The order of the levels of the logarithmic potential for bottom–charm mesons

In the continuum in three dimensions, H = −0.4∇² + V(r), in GeV and GeV⁻¹, for a reduced mass of 1.25, with V(r) = 0.75 ln r. A level's label starts with its number of radial nodes plus one. In what order do the lowest levels come, and how short a proof does each step have?

Bounds are rounded outwards (lower ones down, upper ones up), and each staircase's heights away from the curve that it bounds, sometimes with an extra margin. Gaps between levels come from the printed numbers.

At a fixed energy ε, w = √r times the radial function obeys w″ = Qw in the variable ln r, with Q = (ℓ + ½)² + 2.5r²(V − ε). By Sturm's theorem its zeros count the sector's levels below ε, and raising Q can only remove zeros. So a staircase above Q can prove that one level is below ε, and a staircase below Q that the next is above. The table lists consecutive levels from a validated integration, with the running number of states, not counting spin. It then gives the uncertified kinetic energy, the gap to the next level, between the middles of their intervals and relative to the lower one's kinetic energy, a separating ε, and the fewest steps found for the two staircases, with at most 60 each and round radii.

level | E between | states | ⟨T⟩ | gap | ε | steps
1s | 0.5475 and 0.5476 | 1 | 0.375 | 119% | 0.8 | 6 + 3
1p | 0.9951 and 0.9952 | 4 | 0.375 | 41% | 1.07 | 10 + 14
2s | 1.1498 and 1.1499 | 5 | 0.375 | 33% | 1.24 | 14 + 10
1d | 1.2742 and 1.2743 | 10 | 0.375 | 28% | 1.31 | 14 + 11
2p | 1.3774 and 1.3775 | 13 | 0.375 | 27% | 1.45 | 13 + 9
1f | 1.47737 and 1.47738 | 20 | 0.375 | 1.1% | – | none found
3s | 1.48148 and 1.48149 | 21 | 0.375 | 20% | 1.53 | 29 + 25
2d | 1.5548 and 1.5549 | 26 | 0.375 | 21% | 1.59 | 21 + 22
3p | 1.6324 and 1.6325 | 29 | 0.375 | – | – | –

Two of these pairs of staircases are written out below. On a step of height ±k², let a be k times its length in ln r. Then y = w′/w becomes k(y + k tanh a)/(k + y tanh a) for +k², and k(y − k tan a)/(k + y tan a) for −k². A finite first step starts w at y = k, and the last step adds a zero if it's entered with y < −k. A wall is an infinitely high step, which starts w at zero or ends the count. Each row gives the radius where a step ends, its height (proved in interval arithmetic), a, the new y and the zeros so far. The proof itself uses unrounded a and y.

For 1p < 1.07, Q = 2.25 − 2.675r² + 1.875r² ln r, and a staircase above Q must give at least one zero:
r | height | a | y | zeros
0.66 | 2.26 | – | 1.503 | 0
0.97 | 0.75 | 0.3335 | 1.143 | 0
1.25 | −0.32 | 0.1435 | 0.8218 | 0
1.55 | −1.27 | 0.2424 | 0.4601 | 0
1.9 | −2.2 | 0.3020 | −0.001739 | 0
3.1 | −3.06 | 0.8564 | −2.021 | 0
3.7 | −0.78 | 0.1563 | −3.378 | 0
4.5 | 5.19 | 0.4459 | −6.391 | 0
6.2 | 30.93 | 1.782 | 13.22 | 1
∞ | wall | – | – | 1

For 2s > 1.07, Q = 0.25 − 2.675r² + 1.875r² ln r, and a staircase below Q must give at most one zero:
r | height | a | y | zeros
0.115 | 0.16 | – | 0.4000 | 0
0.235 | −0.05 | 0.1598 | 0.2825 | 0
0.35 | −0.32 | 0.2253 | 0.1371 | 0
0.46 | −0.63 | 0.2169 | −0.03641 | 0
0.59 | −1.03 | 0.2526 | −0.3012 | 0
0.75 | −1.56 | 0.2997 | −0.7424 | 0
0.93 | −2.19 | 0.3183 | −1.474 | 0
1.2 | −3.11 | 0.4495 | −3.895 | 0
3.4 | −5.74 | 2.495 | −0.9372 | 1
3.9 | −4.15 | 0.2795 | −1.753 | 1
4.4 | −1.63 | 0.1540 | −2.480 | 1
5 | 2.24 | 0.1913 | −3.200 | 1
6.2 | 8.81 | 0.6385 | −3.893 | 1
∞ | 28.92 | – | k ≈ 5.378 | 1

For 2s < 1.24, Q = 0.25 − 3.1r² + 1.875r² ln r, and a staircase above Q must give at least two zeros:
r | height | a | y | zeros
0.235 | 0.26 | – | 0.5099 | 0
0.38 | −0.07 | 0.1272 | 0.3820 | 0
0.51 | −0.45 | 0.1974 | 0.2225 | 0
0.65 | −0.88 | 0.2275 | 0.004990 | 0
0.8 | −1.4 | 0.2457 | −0.2914 | 0
0.96 | −2 | 0.2578 | −0.7025 | 0
1.2 | −2.67 | 0.3646 | −1.587 | 0
2.35 | −3.72 | 1.296 | 4.391 | 1
3.9 | −8.02 | 1.435 | −1.321 | 1
4.4 | −5.98 | 0.2950 | −2.470 | 1
5 | −1.8 | 0.1715 | −3.967 | 1
5.9 | 8.19 | 0.4737 | −6.963 | 1
7.5 | 38.39 | 1.487 | 94.79 | 2
∞ | wall | – | – | 2

For 1d > 1.24, Q = 6.25 − 3.1r² + 1.875r² ln r, and a staircase below Q must give no zeros:
r | height | a | y | zeros
1.15 | 2.49 | – | 1.578 | 0
1.55 | 0.77 | 0.2619 | 1.234 | 0
1.85 | −0.42 | 0.1147 | 0.9510 | 0
2.15 | −1.45 | 0.1810 | 0.6385 | 0
2.5 | −2.39 | 0.2332 | 0.2471 | 0
4.1 | −3.17 | 0.8808 | −1.635 | 0
4.7 | −1.39 | 0.1610 | −2.358 | 0
5.5 | 1.86 | 0.2144 | −3.260 | 0
6.8 | 9.16 | 0.6422 | −3.964 | 0
∞ | 29.1 | – | k ≈ 5.394 | 0